Casimir inequalities for a spin-(2, 1, ½) Heisenberg strip with three sites, two triangles and one square per cell

Each cell n ∈ ℤ has spins aₙ, bₙ and cₙ of lengths 2, 1 and ½ (ħ = 1), and

H = Σₙ [aₙ·bₙ + aₙ·cₙ + aₙ·aₙ₊₁ + bₙ·cₙ₊₁ + cₙ·aₙ₊₁ + cₙ·bₙ₊₁].

Bound the ground-state energy per cell, e, in exact rationals by adding angular momenta.

Bounds and percentage ranges are rounded outwards (lower ends down, upper ends up), but a fraction's decimal after ≈ is rounded to the nearest. The gap and percentages come from the printed bounds.

Averaged over n, let x = ⟨aₙ·bₙ⟩, y = ⟨aₙ·cₙ⟩, z = ⟨aₙ·aₙ₊₁⟩, u = ⟨bₙ·cₙ₊₁⟩, v = ⟨cₙ·aₙ₊₁⟩ and w = ⟨cₙ·bₙ₊₁⟩, so that e = x + y + z + u + v + w. A block here is two groups of spins, with one coupling inside each and one between them. The pairs in a group of total length A add up to [A(A + 1) − Σs(s + 1)]/2, and groups of lengths A ≥ B have a scalar product in [−B(A + 1), AB]. A block's lowest level is a linear inequality on the means, and a linear program combines these.

Single bonds give x ≥ −3, y ≥ −3/2, z ≥ −6, u ≥ −1, v ≥ −3/2 and w ≥ −1, so e ≥ −3 − 3/2 − 6 − 1 − 3/2 − 1 = −14.

Blocks of three spins:
- b₁·(a₁ + c₂) ≥ −1×(5/2 + 1), so x + u ≥ −7/2 (the last optimum had −4).
- With c₁ + b₂ of length ½ or 3/2, a₂·(c₁ + b₂) + 2 c₁·b₂ is at least −3/2 − 2 = −7/2 or −9/2 + 1 = −7/2, so x + v + 2w ≥ −7/2 (was −13/2).
- (a₁ + c₁ + a₂)² ≥ 3/4 (spin ½ or more) puts its three pairs' sum at or above (3/4 − 2×6 − 3/4)/2, so y + z + v ≥ −6 (was −9).
- c₂·(b₁ + a₂) ≥ −½×(3 + 1), so y + u ≥ −2 (was −5/2).
- a₂·(a₁ + a₃) ≥ −2×(4 + 1), so z ≥ −5 (was −6).
Then e = (1/2)(x + u) + (1/2)(x + v + 2w) + (1/2)(y + z + v) + (1/2)(y + u) + (1/2)z ≥ −7/4 − 7/4 − 3 − 1 − 5/2 = −10. An optimal point is x = −5/2, y = −1, z = −5, u = −1, v = 0, w = −1/2.

Blocks of up to four spins:
- With c₁ + a₂ of length 3/2 or 5/2, 5 (a₁ + b₂)·(c₁ + a₂) + 8 c₁·a₂ is at least −30 − 12 = −42 or −50 + 8 = −42, so 5x + 5y + 5z + 8v + 5w ≥ −42 (was −45).
- a₂·(a₁ + b₂ + a₃) ≥ −2×(5 + 1), so x + 2z ≥ −12 (was −25/2).
- c₂·(b₁ + b₃) ≥ −½×(2 + 1), so u + w ≥ −3/2.
Then e = (1/8)(5x + 5y + 5z + 8v + 5w) + (3/16)(x + 2z) + (3/16)(x + u) + (3/8)(y + u) + (1/16)u + (3/8)(u + w) ≥ −21/4 − 9/4 − 21/32 − 3/4 − 1/16 − 9/16 = −305/32 ≈ −9.5313. An optimal point is x = −5/2, y = −1, z = −19/4, u = −1, v = 7/32, w = −1/2. Such blocks of five or six gain nothing in x, y, z, u, v and w alone.

Bring in the uncoupled p = ⟨aₙ·cₙ₊₁⟩ and q = ⟨cₙ·cₙ₊₂⟩, which must cancel in the end:
- With c₁ + a₂ + c₃ of length 1, 2 or 3, 3 b₂·(c₁ + a₂ + c₃) + c₁·a₂ + c₁·c₃ + a₂·c₃ is at least −6 − 11/4 = −35/4, −9 − 3/4 = −39/4 or −12 + 9/4 = −39/4, so 3x + 3u + v + 3w + p + q ≥ −39/4.
- With a₂ + c₂ of length 3/2 or 5/2, (a₁ + a₃)·(a₂ + c₂) + 2 a₂·c₂ is at least −15/2 − 3 = −21/2 or −25/2 + 2 = −21/2, so 2y + 2z + v + p ≥ −21/2.
- With c₁ + a₂ of length 3/2 or 5/2, −5 c₃·(c₁ + a₂) + c₁·a₂ is at least −15/4 − 3/2 = −21/4 or −25/4 + 1 = −21/4, so v − 5p − 5q ≥ −21/4.
- a₁·c₂ ≤ ½×2, so p ≤ 1.
Then e = (1/35)(5x + 5y + 5z + 8v + 5w) + (2/7)(3x + 3u + v + 3w + p + q) + (3/7)(2y + 2z + v + p) + (1/7)u + (2/35)(v − 5p − 5q) − (3/7)p ≥ −6/5 − 39/14 − 9/2 − 1/7 − 3/10 − 3/7 = −131/14 ≈ −9.3571. An optimal point is x = −31/14, y = −1, z = −33/7, u = −1, v = −1/14, w = −5/14, p = 1, q = 1/28.

Bring in the uncoupled r = ⟨aₙ·aₙ₊₂⟩, which must cancel in the end:
- a₂·(a₁ + b₂ + c₂ + a₃) ≥ −2×(11/2 + 1), so x + y + 2z ≥ −13.
- Of the 10 choices of length for a₁ + a₃ and a₂ + c₂, 8 (a₁ + a₃)·(a₂ + c₂) + 3 a₁·a₃ + 16 a₂·c₂ is least at (3, 3/2), (4, 3/2) and (4, 5/2), the first giving −48 + 0 − 24 = −72, so 16y + 16z + 8v + 8p + 3r ≥ −72.
- c₂·(b₁ + a₂ + b₃) ≥ −½×(4 + 1), so y + u + w ≥ −5/2.
- With c₂ + a₃ of length 3/2 or 5/2, −5 a₁·(c₂ + a₃) + 4 c₂·a₃ is at least −15 − 6 = −21 or −25 + 4 = −21, so 4v − 5p − 5r ≥ −21.
Then e = (1/34)(x + y + 2z) + (11/34)(3x + 3u + v + 3w + p + q) + (1/17)(16y + 16z + 8v + 8p + 3r) + (1/34)(y + u + w) + (11/170)(v − 5p − 5q) + (3/85)(4v − 5p − 5r) − (5/17)p ≥ −13/34 − 429/136 − 72/17 − 5/68 − 231/680 − 63/85 − 5/17 = −627/68 ≈ −9.2206. An optimal point is x = −42/17, y = −41/34, z = −317/68, u = −11/17, v = 7/17, w = −11/17, p = 1, q = 9/68, r = 60/17.

All two-group blocks of up to six among nine consecutive spins (ordered a₁, b₁, c₁, a₂, …), with 24 unknowns, give e ≥ −8.8069 from 19 inequalities, a separate certificate that is not printed. The uncoupled p, q and r were picked with hindsight, by trying subsets of the means in this program's certificate.

From above, take products of blocks in which two groups at full length are coupled to their least total spin. The projection theorem gives the moments, and a bond between blocks has their product. Periods of 1, 2 and 3 cells were searched.
- Single spins, repeated every two cells: point a₁, b₂, c₂ up and b₁, c₁, a₂ down. Then x = −2, y = −1, z = −4, u = −1/2, v = 1 and w = −1/2, so e ≤ −7.
- Pairs: nothing lower was found.
- Up to four spins, repeated every two cells: couple a₁ + b₂ (spin 3) with c₁ to total spin 5/2, pointing up, so that ⟨a₁·c₁⟩ = −4/3, ⟨c₁·b₂⟩ = −2/3, ⟨aᶻ₁⟩ = 40/21, ⟨bᶻ₂⟩ = 20/21 and ⟨cᶻ₁⟩ = −5/14; couple b₁ + a₂ (spin 3) with c₂ to total spin 5/2, pointing down, so that ⟨b₁·c₂⟩ = −2/3, ⟨a₂·c₂⟩ = −4/3, ⟨bᶻ₁⟩ = −20/21, ⟨aᶻ₂⟩ = −40/21 and ⟨cᶻ₂⟩ = 5/14. Then x = −800/441, y = −4/3, z = −1600/441, u = (−2/3 − 50/147)/2 = −74/147, v = 100/147 and w = (−2/3 − 50/147)/2 = −74/147, so e ≤ −348/49 ≈ −7.1020.

Numerically, weighted clusters of 8 spins certify e ≥ −8.693 (0.5 s for the best cluster tried), and a matrix-product state of bond dimension 32 certifies e ≤ −8.320 (2 s). The gap between the rational bounds −8.8069 (from all two-group blocks) and −348/49 is 1.70, about 20% of |e| ≈ 8.320. By the numerical bounds, the rational lower bound's own error is 6 to 29% of that gap.

The matrix-product state has x = −2.410, y = −1.129, z = −4.376, u = −0.682, v = 0.834, w = −0.558, p = 0.927, q = 0.186 and r = 3.246 (uncertified). Its excess over −627/68, which includes its own error, is the sum of each inequality's slack times its multiplier:

inequality | slack | multiplier | product
x + y + 2z ≥ −13 | 0.709 | 1/34 | 0.021
3x + 3u + v + 3w + p + q ≥ −39/4 | 0.747 | 11/34 | 0.242
16y + 16z + 8v + 8p + 3r ≥ −72 | 7.746 | 1/17 | 0.456
y + u + w ≥ −5/2 | 0.131 | 1/34 | 0.004
v − 5p − 5q ≥ −21/4 | 0.519 | 11/170 | 0.034
4v − 5p − 5r ≥ −21 | 3.471 | 3/85 | 0.123
p ≤ 1 | 0.073 | 5/17 | 0.021

These products, from the rounded means, add up to 0.901.

With coupling J on the w bonds, e = x + y + z + u + v + Jw. Keep to coupled pairs. Other blocks then matter too:
- With a₁ + a₂ of length 0, 1, 2, 3 or 4, 4 c₁·(a₁ + a₂) + a₁·a₂ is at least −6, −9, −9, −8 or −6, so 4y + z + 4v ≥ −9.
- b₂·(c₁ + a₂ + c₃) ≥ −1×(3 + 1), so x + u + w ≥ −4.

J | optimal x, y, z, u, v, w | e ≥
0 to 5/8 | −5/2, −1, −19/4, −1, −1/16, −1/20 | −149/16 − (1/20)J
5/8 to 13/8 | −5/2, −1, −19/4, −1, 7/32, −1/2 | −289/32 − (1/2)J
13/8 to 2 | −5/2, −1, −19/4, −37/44, 7/22, −29/44 | −193/22 − (29/44)J
2 to 3 | −2, −1, −5, −13/22, 7/22, −10/11 | −91/11 − (10/11)J
3 to 4 | −5/3, −1, −5, −1/2, 1/6, −1 | −8 − J